Density-matrix bounds for cis-hex-3-ene-1,5-diyne (C₆H₄) as it twists about C3–C4, (8e, 8o)

The model geometry is planar C2v, with these bond lengths in Å: C1–C2, C5–C6 1.20; C2–C3, C4–C5 1.41; C3–C4 1.33; C1–H1, C6–H4 1.05; C3–H2, C4–H3 1.09. Angles: C2–C1–H1 180°, C1–C2–C3 180°, C4–C5–C6 180°, C5–C6–H4 180°, H2–C3–C4 121°, C2–C3–C4 124°. Dihedral: C2–C3–C4–C5 0°. From there the two halves turn rigidly about C3–C4, until the dihedral C2–C3–C4–C5 is θ = 0°, 30°, 60°, 90°, 120°, 150° and 180°. At each point H is the Coulomb Hamiltonian of 8 electrons in the 8 natural orbitals of a ¹A CASSCF/6-31G solution, with 16 inner orbitals (8 a, 8 b) kept full. This finite model is defined by its integrals in double precision, and its lower bounds say nothing about the continuum.

Orbitals at 0° (C2 labels; main atomic weights):
1 (a): σ(C–C); C2/C5 2p 30%, C3/C4 2p 28%, C3/C4 2s 28%
2 (b): σ(C2–C3, C4–C5); C2/C5 2p 35%, C3/C4 2p 32%, C2/C5 2s 19%
3 (a): σ(C3–C4); C3/C4 2p 78%, C3/C4 2s 12%
4 (b): π(C3–C4); C3/C4 2p 95%
5 (a): π*(C3–C4); C3/C4 2p 93%
6 (b): σ*(C3–C4); C3/C4 2s 56%, C3/C4 2p 39%
7 (a): σ*(C2–C3, C4–C5); C2/C5 2s 29%, C3/C4 2p 27%, C2/C5 2p 20%
8 (b): σ*(C–C); C3/C4 2p 51%, C2/C5 2s 27%

E(θ) is H's lowest singlet eigenvalue, in millihartree (mEh) from −229.302 hartree. The correlation energy will mean its depth below the restricted Hartree–Fock solution of H that is reached from Φ, the closed-shell determinant of these orbitals with most weight in that state. How do the lower bounds hold up along this path, and do MP2 or coupled cluster fall below them?

Energy bounds are rounded outwards (lower ones down, upper ones up), and MP2, CCSD and CCSD(T) energies towards E. The bounds' gaps, and the percentages that follow, come from the printed numbers.

⟨H⟩ is linear in the one- and two-electron density matrices (the moments), so its minimum under conditions that every state obeys is a lower bound, here certified in interval arithmetic. The minimizing moments are called the optimum. With annihilators a, occupations n = a†a and their total N, ⟨B†B⟩ ≥ 0 for any linear combination B of monomials aa (D), a†a† (Q) or a†a (G). For aaa (T1) or a†aa (T2), the three-electron terms cancel in ⟨B†B + BB†⟩ ≥ 0. The moments are spin-invariant, and obey the sum rules ⟨X(N − 8)⟩ = ⟨XS_z⟩ = 0 for X = 1 or a†a.

Full CI gives the trial state Ψ (¹A), which is numerically exact, so the gaps below are the lower bounds' own slack.
θ | natural occupations | weight of Φ | correlation energy | E ≤
0° | 1.99 1.99 1.98 1.93 0.07 0.02 0.01 0.01 | 0.94 | 87.0 | −86.775
30° | 1.99 1.99 1.98 1.92 0.08 0.02 0.01 0.01 | 0.94 | 88.4 | −68.873
60° | 1.99 1.99 1.98 1.86 0.14 0.02 0.01 0.01 | 0.91 | 94.0 | −18.191
90° | 1.99 1.99 1.99 1.00 1.00 0.02 0.01 0.01 | 0.49 | 142 | 32.725
120° | 1.99 1.99 1.98 1.86 0.14 0.02 0.01 0.01 | 0.91 | 94.1 | −19.018
150° | 1.99 1.99 1.98 1.92 0.08 0.02 0.01 0.01 | 0.94 | 88.5 | −70.220
180° | 1.99 1.99 1.98 1.93 0.07 0.02 0.01 0.01 | 0.94 | 87.2 | −88.349

Lower bounds, with each gap as a share of the correlation energy:
θ | DQ | DQG | DQG+T1 | DQG+T1+T2
0° | −428 (392%) | −95.19 (9.7%) | −88.767 (2.3%) | −86.970 (0.22%)
30° | −412 (388%) | −77.56 (9.8%) | −70.96 (2.4%) | −69.067 (0.22%)
60° | −369 (373%) | −27.98 (10%) | −20.60 (2.6%) | −18.375 (0.20%)
90° | −283 (222%) | 20.37 (8.7%) | 29.81 (2.1%) | 32.558 (0.12%)
120° | −377 (380%) | −28.77 (10%) | −21.42 (2.6%) | −19.206 (0.20%)
150° | −420 (395%) | −78.89 (9.8%) | −72.30 (2.4%) | −70.415 (0.22%)
180° | −435 (398%) | −96.75 (9.6%) | −90.336 (2.3%) | −88.546 (0.23%)
mean seconds | 0.2 | 0.4 | 0.8 | 6.3

Next is the DQG optimum, uncertified. An eigenvalue is the least value of a condition's mean square over B with coefficients of norm 1 (– if above −10⁻⁵).
θ | DQG gap | largest difference from Ψ's occupations | T1 eigenvalue | T2 eigenvalue | gap closed by T1
0° | 8.415 | 0.0086 | −0.0036 | −0.0063 | 76%
30° | 8.687 | 0.0098 | −0.0039 | −0.0065 | 76%
60° | 9.789 | 0.016 | −0.0043 | −0.0075 | 75%
90° | 12.355 | 0.0036 | −0.0052 | −0.0083 | 76%
120° | 9.752 | 0.015 | −0.0046 | −0.0072 | 75%
150° | 8.67 | 0.0091 | −0.0040 | −0.0067 | 76%
180° | 8.401 | 0.0080 | −0.0038 | −0.0066 | 76%

At 0°, Ψ has the leading weights |22220000⟩ 0.944, |22202000⟩ 0.029, |22111100⟩ 0.0073 (digits are occupations of that point's natural orbitals, in order). The DQG optimum violates T1, for example on orbitals 3 [σ(C3–C4)], 6 [σ*(C3–C4)], 7 [σ*(C2–C3, C4–C5)] and 8 [σ*(C–C)]. Take B₁ = a₈↑a₇↓a₃↑ and B₂ = a₇↓a₆↑a₃↑ (braces are anticommutators).
rounded mean of | Ψ | DQG
{B₁†, B₁} = n₃↑n₇↓n₈↑ + (1−n₃↑)(1−n₇↓)(1−n₈↑) = 1 − n₃↑ − n₇↓ − n₈↑ + n₃↑n₇↓ + n₃↑n₈↑ + n₇↓n₈↑ | 0.0089 | 0.0070
{B₂†, B₂} = n₃↑n₆↑n₇↓ + (1−n₃↑)(1−n₆↑)(1−n₇↓) | 0.0025 | 0.0008
{B₁†, B₂} = −[n₃↑n₇↓ − (1−n₃↑)(1−n₇↓)]a†₈↑a₆↑ = (1 − n₃↑ − n₇↓)a†₈↑a₆↑ | −0.0033 | −0.0044
In the last column the cross term's size exceeds the Cauchy–Schwarz limit √(0.0070×0.0008) = 0.0024. For B = B₁ + 2B₂, ⟨B†B + BB†⟩ = 0.0070 + 4×0.0008 − 4×0.0044 = −0.0074, against 0.0057 in Ψ. Alone, this 2×2 block gives E ≥ −95.11, closing 1.0% of the gap.

That optimum also violates T2, for example on orbitals 3 [σ(C3–C4)], 4 [π(C3–C4)], 5 [π*(C3–C4)] and 6 [σ*(C3–C4)]. Take B₁ = a†₃↓a₆↑a₄↑ and B₂ = a†₆↓a₆↑a₅↑.
rounded mean of | Ψ | DQG
{B₁†, B₁} = (1−n₃↓)n₄↑n₆↑ + n₃↓(1−n₄↑)(1−n₆↑) = n₃↓ − n₃↓n₄↑ − n₃↓n₆↑ + n₄↑n₆↑ | 0.0331 | 0.0362
{B₂†, B₂} = n₅↑n₆↑(1−n₆↓) + (1−n₅↑)(1−n₆↑)n₆↓ | 0.0032 | 0.0008
{B₁†, B₂} = [n₆↑ + (1−n₆↑)]a†₄↑a†₆↓a₅↑a₃↓ = a†₄↑a†₆↓a₅↑a₃↓ | −0.0071 | −0.0084
In the last column the cross term's size exceeds the Cauchy–Schwarz limit √(0.0362×0.0008) = 0.0054. For B = B₁ + 3B₂, ⟨B†B + BB†⟩ = 0.0362 + 9×0.0008 − 6×0.0084 = −0.0070, against 0.0193 in Ψ. Alone, this 2×2 block gives E ≥ −95.13, closing 0.7% of the gap.

At 90°, where the DQG gap is largest in mEh, Ψ has the leading weights |22220000⟩ 0.488, |22202000⟩ 0.486, |12211100⟩ 0.0034. The DQG optimum violates T1, for example on orbitals 3 [σ(C3–C4)], 6 [σ*(C–C)], 7 [σ*(C2–C3, C4–C5)] and 8 [σ*(C–C)]. Take B₁ = a₇↑a₆↑a₃↑ and B₂ = a₈↑a₇↑a₃↑.
rounded mean of | Ψ | DQG
{B₁†, B₁} = n₃↑n₆↑n₇↑ + (1−n₃↑)(1−n₆↑)(1−n₇↑) = 1 − n₃↑ − n₆↑ − n₇↑ + n₃↑n₆↑ + n₃↑n₇↑ + n₆↑n₇↑ | 0.0041 | 0.0046
{B₂†, B₂} = n₃↑n₇↑n₈↑ + (1−n₃↑)(1−n₇↑)(1−n₈↑) | 0.0032 | 0.0019
{B₁†, B₂} = −[n₃↑n₇↑ − (1−n₃↑)(1−n₇↑)]a†₆↑a₈↑ = (1 − n₃↑ − n₇↑)a†₆↑a₈↑ | −0.0021 | −0.0040
In the last column the cross term's size exceeds the Cauchy–Schwarz limit √(0.0046×0.0019) = 0.0030. For B = B₁ + B₂, ⟨B†B + BB†⟩ = 0.0046 + 0.0019 − 2×0.0040 = −0.0015, against 0.0031 in Ψ. Alone, this 2×2 block gives E ≥ 20.44, closing 0.6% of the gap.

That optimum also violates T2, for example on orbitals 4, 5 [nonbonding], 7 [σ*(C2–C3, C4–C5)] and 8 [σ*(C–C)]. Take B₁ = a†₅↓a₈↓a₅↑ and B₂ = a†₇↓a₅↑a₄↓.
rounded mean of | Ψ | DQG
{B₁†, B₁} = n₅↑(1−n₅↓)n₈↓ + (1−n₅↑)n₅↓(1−n₈↓) = n₅↓ − n₅↑n₅↓ + n₅↑n₈↓ − n₅↓n₈↓ | 0.0053 | 0.0018
{B₂†, B₂} = n₄↓n₅↑(1−n₇↓) + (1−n₄↓)(1−n₅↑)n₇↓ | 0.0019 | −0.0001
{B₁†, B₂} = −[n₅↑ + (1−n₅↑)]a†₇↓a†₈↓a₅↓a₄↓ = −a†₇↓a†₈↓a₅↓a₄↓ | 0.0000 | −0.0012
The last column's −0.0001 for B₂ is already impossible, and the cross term makes it worse. For B = B₁ + 2B₂, ⟨B†B + BB†⟩ = 0.0018 − 4×0.0001 − 4×0.0012 = −0.0034, against 0.0129 in Ψ. Alone, this 2×2 block gains next to nothing.

At 180°, Ψ has the leading weights |22220000⟩ 0.943, |22202000⟩ 0.029, |22111100⟩ 0.0072. The DQG optimum violates T2, for example on orbitals 3 [σ(C3–C4)], 4 [π(C3–C4)], 5 [π*(C3–C4)] and 6 [σ*(C3–C4)]. Take B₁ = a†₃↓a₆↑a₄↑ and B₂ = a†₆↓a₆↑a₅↑.
rounded mean of | Ψ | DQG
{B₁†, B₁} = (1−n₃↓)n₄↑n₆↑ + n₃↓(1−n₄↑)(1−n₆↑) = n₃↓ − n₃↓n₄↑ − n₃↓n₆↑ + n₄↑n₆↑ | 0.0332 | 0.0363
{B₂†, B₂} = n₅↑n₆↑(1−n₆↓) + (1−n₅↑)(1−n₆↑)n₆↓ | 0.0033 | 0.0008
{B₁†, B₂} = [n₆↑ + (1−n₆↑)]a†₄↑a†₆↓a₅↑a₃↓ = a†₄↑a†₆↓a₅↑a₃↓ | 0.0070 | 0.0087
In the last column the cross term's size exceeds the Cauchy–Schwarz limit √(0.0363×0.0008) = 0.0054. For B = B₁ − 3B₂, ⟨B†B + BB†⟩ = 0.0363 + 9×0.0008 − 6×0.0087 = −0.0087, against 0.0209 in Ψ. Alone, this 2×2 block, the better of two tried, gives E ≥ −96.68, closing 0.8% of the gap.

MP2, CCSD (iterated from the CISD amplitudes) and CCSD(T) are floating-point values for the same H, on the restricted Hartree–Fock solution that Φ relaxes to. A value below a lower bound is marked with the first rung that shows it. Unmarked values lie above E.
θ | HOMO–LUMO gap (hartree) | MP2 | CCSD | CCSD(T)
0° | 0.65 | −67.1 | −86.40 | −86.55
30° | 0.61 | −48.1 | −68.49 | −68.64
60° | 0.49 | 8.3 | −17.74 | −17.93
90° | 0.28 | 110.7 | 33.44 | 31.44 < DQG+T1+T2
120° | 0.49 | 7.5 | −18.57 | −18.76
150° | 0.61 | −49.4 | −69.83 | −69.99
180° | 0.64 | −68.7 | −87.97 | −88.13
CCSD(T) is below this H's exact energy at 90°, by at least 32.558 − 31.44 = 1.118 mEh (0.79% of the correlation energy).

One point's lower bound and another's upper bound enclose E(90°) − E(180°), which the trial energies put at 121.074.
conditions | at least | at most | width over that
DQG | 20.37 − (−88.349) = 108.719 | 32.725 − (−96.75) = 129.475 | 17%
DQG+T1 | 29.81 − (−88.349) = 118.159 | 32.725 − (−90.336) = 123.061 | 4.0%
DQG+T1+T2 | 32.558 − (−88.349) = 120.907 | 32.725 − (−88.546) = 121.271 | 0.30%
DQG+T1+T2 proves that 180° is the lowest of these points in this orbital space, whereas DQG+T1 cannot rule out 0°.